Density-matrix bounds for CaH₂⁻ as its Ca–H bonds stretch, (5e, 6o)

The model geometry is C2v, with these bond lengths in Å: each Ca–H 2.10. Angle: H1–Ca–H2 124°. From there Ca–H1 and Ca–H2 are set to r = 1.8, 2.1, 2.5, 3, 3.6, 4.2 and 5.2 Å, the pieces moving rigidly. At each point H is the Coulomb Hamiltonian of 5 electrons in the 6 natural orbitals of a ²A₁ CASSCF/cc-pVDZ solution, with 9 inner orbitals (5 a₁, 2 b₁, 2 b₂) kept full. This finite model is defined by its integrals in double precision, and its lower bounds say nothing about the continuum.

Orbitals at 2.1 Å (C2v labels; main atomic weights; outer means beyond the valence shells):
1 (a₁): σ(Ca–H); H 1s 68%, Ca 4s 28%
2 (b₂): σ(Ca–H); H 1s 87%, Ca 4p 9%
3 (a₁): on Ca; Ca 4s 40%, Ca 4p 40%, non-valence 13%
4 (a₁): σ*(Ca–H); Ca 4p 30%, Ca 4s 25%, H 1s 24%, non-valence 21%
5 (b₂): σ*(Ca–H); Ca 4p 55%, H 1s 13%, non-valence 32%
6 (b₁): outer H p

E(r) is H's lowest doublet eigenvalue, in millihartree (mEh) from −677.879 hartree. The correlation energy will mean its depth below Φ, the high-spin determinant of these orbitals with most weight in that state. How do the lower bounds hold up along this path, and what do they prove about its shape?

Energy bounds are rounded outwards (lower ones down, upper ones up). The gaps and percentages that follow come from the printed numbers, and are rounded up where marked ≤.

⟨H⟩ is linear in the one- and two-electron density matrices (the moments), so its minimum under conditions that every state obeys is a lower bound, here certified in interval arithmetic. The minimizing moments are called the optimum. With annihilators a, occupations n = a†a and their total N, ⟨B†B⟩ ≥ 0 for any linear combination B of monomials aa (D), a†a† (Q) or a†a (G). For aaa (T1) or a†aa (T2), the three-electron terms cancel in ⟨B†B + BB†⟩ ≥ 0. With S_z = S = 1/2, the sum rules are ⟨X(N↑ − 3)⟩ = ⟨X(N↓ − 2)⟩ = ⟨XS₊⟩ = 0 for X = 1 or a†a.

Full CI gives the trial state Ψ (²A₁), which is numerically exact, so the gaps below are the lower bounds' own slack.
r | natural occupations | weight of Φ | correlation energy | E ≤
1.8 Å | 1.98 1.97 1.00 0.03 0.02 0.00 | 0.97 | 30.7 | 0.253
2.1 Å | 1.97 1.97 1.00 0.03 0.03 0.00 | 0.97 | 31.9 | −31.878
2.5 Å | 1.96 1.95 1.00 0.05 0.04 0.00 | 0.96 | 36.7 | −21.935
3 Å | 1.94 1.93 1.00 0.07 0.06 0.00 | 0.93 | 46.2 | 13.435
3.6 Å | 1.90 1.87 1.01 0.12 0.10 0.00 | 0.88 | 62.4 | 55.934
4.2 Å | 1.86 1.79 1.02 0.17 0.16 0.00 | 0.79 | 86.2 | 88.698
5.2 Å | 1.87 1.63 1.02 0.31 0.18 0.00 | 0.68 | 111 | 118.806

Lower bounds, with each gap as a share of the correlation energy:
r | DQ | DQG | DQG+T1 | DQG+T1+T2
1.8 Å | −6.52 (22%) | 0.080 (0.56%) | 0.229 (0.078%) | 0.252 (≤ 0.0033%)
2.1 Å | −37.89 (19%) | −32.057 (0.56%) | −31.903 (0.078%) | −31.879 (≤ 0.0032%)
2.5 Å | −27.25 (14%) | −22.126 (0.52%) | −21.967 (0.087%) | −21.937 (≤ 0.0055%)
3 Å | 8.88 (9.9%) | 13.204 (0.50%) | 13.386 (0.11%) | 13.432 (0.0065%)
3.6 Å | 26.6 (47%) | 55.521 (0.66%) | 55.852 (0.13%) | 55.928 (0.0096%)
4.2 Å | 9.3 (92%) | 87.549 (1.3%) | 88.573 (0.15%) | 88.685 (0.015%)
5.2 Å | 22.2 (87%) | 115.19 (3.3%) | 118.584 (0.20%) | 118.784 (0.020%)
mean seconds | 0.05 | 0.1 | 0.2 | 0.8

Next is the DQG optimum, uncertified. An eigenvalue is the least value of a condition's mean square over B with coefficients of norm 1 (– if above −10⁻⁵).
r | DQG gap | largest difference from Ψ's occupations | T1 eigenvalue | T2 eigenvalue | gap closed by T1
1.8 Å | 0.173 | 0.0008 | −0.00054 | −0.00065 | 86%
2.1 Å | 0.179 | 0.0007 | −0.00043 | −0.00094 | 86%
2.5 Å | 0.191 | 0.0005 | −0.00037 | −0.00083 | 83%
3 Å | 0.231 | 0.0006 | −0.0013 | −0.0020 | 79%
3.6 Å | 0.413 | 0.0013 | −0.0031 | −0.0040 | 80%
4.2 Å | 1.149 | 0.0057 | −0.011 | −0.016 | 89%
5.2 Å | 3.616 | 0.019 | −0.034 | −0.050 | 94%

At 2.1 Å, Ψ has the leading weights |221000⟩ 0.970, |111110⟩ 0.013, |201200⟩ 0.0048 (digits are occupations of that point's natural orbitals, in order). The DQG optimum violates T1, for example on orbitals 1, 2 [σ(Ca–H)] and 4 [σ*(Ca–H)]. For B = a₄↑a₂↓a₁↓ (braces are anticommutators), {B†, B} = n₁↓n₂↓n₄↑ + (1−n₁↓)(1−n₂↓)(1−n₄↑) = 1 − n₁↓ − n₂↓ − n₄↑ + n₁↓n₂↓ + n₁↓n₄↑ + n₂↓n₄↑ has the mean 0.00005 in Ψ, but −0.00012 in that optimum. Alone, this inequality gains next to nothing.

That optimum also violates T2, for example on orbitals 1, 2 [σ(Ca–H)]. For B = a†₂↑a₂↓a₁↓, {B†, B} = n₁↓(1−n₂↑)n₂↓ + (1−n₁↓)n₂↑(1−n₂↓) = n₂↑ − n₁↓n₂↑ + n₁↓n₂↓ − n₂↑n₂↓ has the rounded mean 0.0000 in Ψ, but −0.0003 in that optimum. Alone, this inequality gains next to nothing.

At 5.2 Å, where the DQG gap is largest in mEh, Ψ has the leading weights |221000⟩ 0.675, |211100⟩ 0.121, |201200⟩ 0.048. The DQG optimum violates T1, for example on orbitals 1 [Ca 4s], 4 [σ*(Ca–H)] and 5 [Ca 4p]. For B = a₅↑a₄↑a₁↓, {B†, B} = n₁↓n₄↑n₅↑ + (1−n₁↓)(1−n₄↑)(1−n₅↑) = 1 − n₁↓ − n₄↑ − n₅↑ + n₁↓n₄↑ + n₁↓n₅↑ + n₄↑n₅↑ has the mean 0.017 in Ψ, but −0.006 in that optimum. Alone, this inequality gains next to nothing.

That optimum also violates T2, for example on orbitals 1 [Ca 4s], 2 [σ(Ca–H)], 3, 4 [σ*(Ca–H)] and 5 [Ca 4p]. Take B₁ = a†₄↓a₂↓a₁↓, B₂ = a†₂↓a₄↓a₁↓ and B₃ = a†₃↑a₅↑a₁↓, with {B₁†, B₂} = 0.
rounded mean of | Ψ | DQG
{B₁†, B₁} = n₁↓n₂↓(1−n₄↓) + (1−n₁↓)(1−n₂↓)n₄↓ = n₄↓ + n₁↓n₂↓ − n₁↓n₄↓ − n₂↓n₄↓ | 0.717 | 0.734
{B₂†, B₂} = n₁↓(1−n₂↓)n₄↓ + (1−n₁↓)n₂↓(1−n₄↓) | 0.138 | 0.105
{B₃†, B₃} = n₁↓(1−n₃↑)n₅↑ + (1−n₁↓)n₃↑(1−n₅↑) | 0.034 | 0.010
{B₁†, B₃} = [n₁↓ + (1−n₁↓)]a†₂↓a†₃↑a₅↑a₄↓ = a†₂↓a†₃↑a₅↑a₄↓ | 0.089 | 0.092
{B₂†, B₃} = −[n₁↓ + (1−n₁↓)]a†₃↑a†₄↓a₅↑a₂↓ = −a†₃↑a†₄↓a₅↑a₂↓ | −0.025 | −0.027
For B = B₁ − B₂ − 6B₃, the last column gives ⟨B†B + BB†⟩ = 0.734 + 0.105 + 36×0.010 − 12×0.092 − 12×0.027 = −0.229, against 0.711 in Ψ. Alone, this 3×3 block gains next to nothing.

One point's lower bound and another's upper bound enclose E(5.2 Å) − E(2.1 Å), which the trial energies put at 150.684.
conditions | at least | at most | width over that
DQG | 115.19 − (−31.878) = 147.068 | 118.806 − (−32.057) = 150.863 | 2.5%
DQG+T1 | 118.584 − (−31.878) = 150.462 | 118.806 − (−31.903) = 150.709 | 0.16%
DQG+T1+T2 | 118.784 − (−31.878) = 150.662 | 118.806 − (−31.879) = 150.685 | 0.015%
DQ proves that 2.1 Å is the lowest of these points in this orbital space.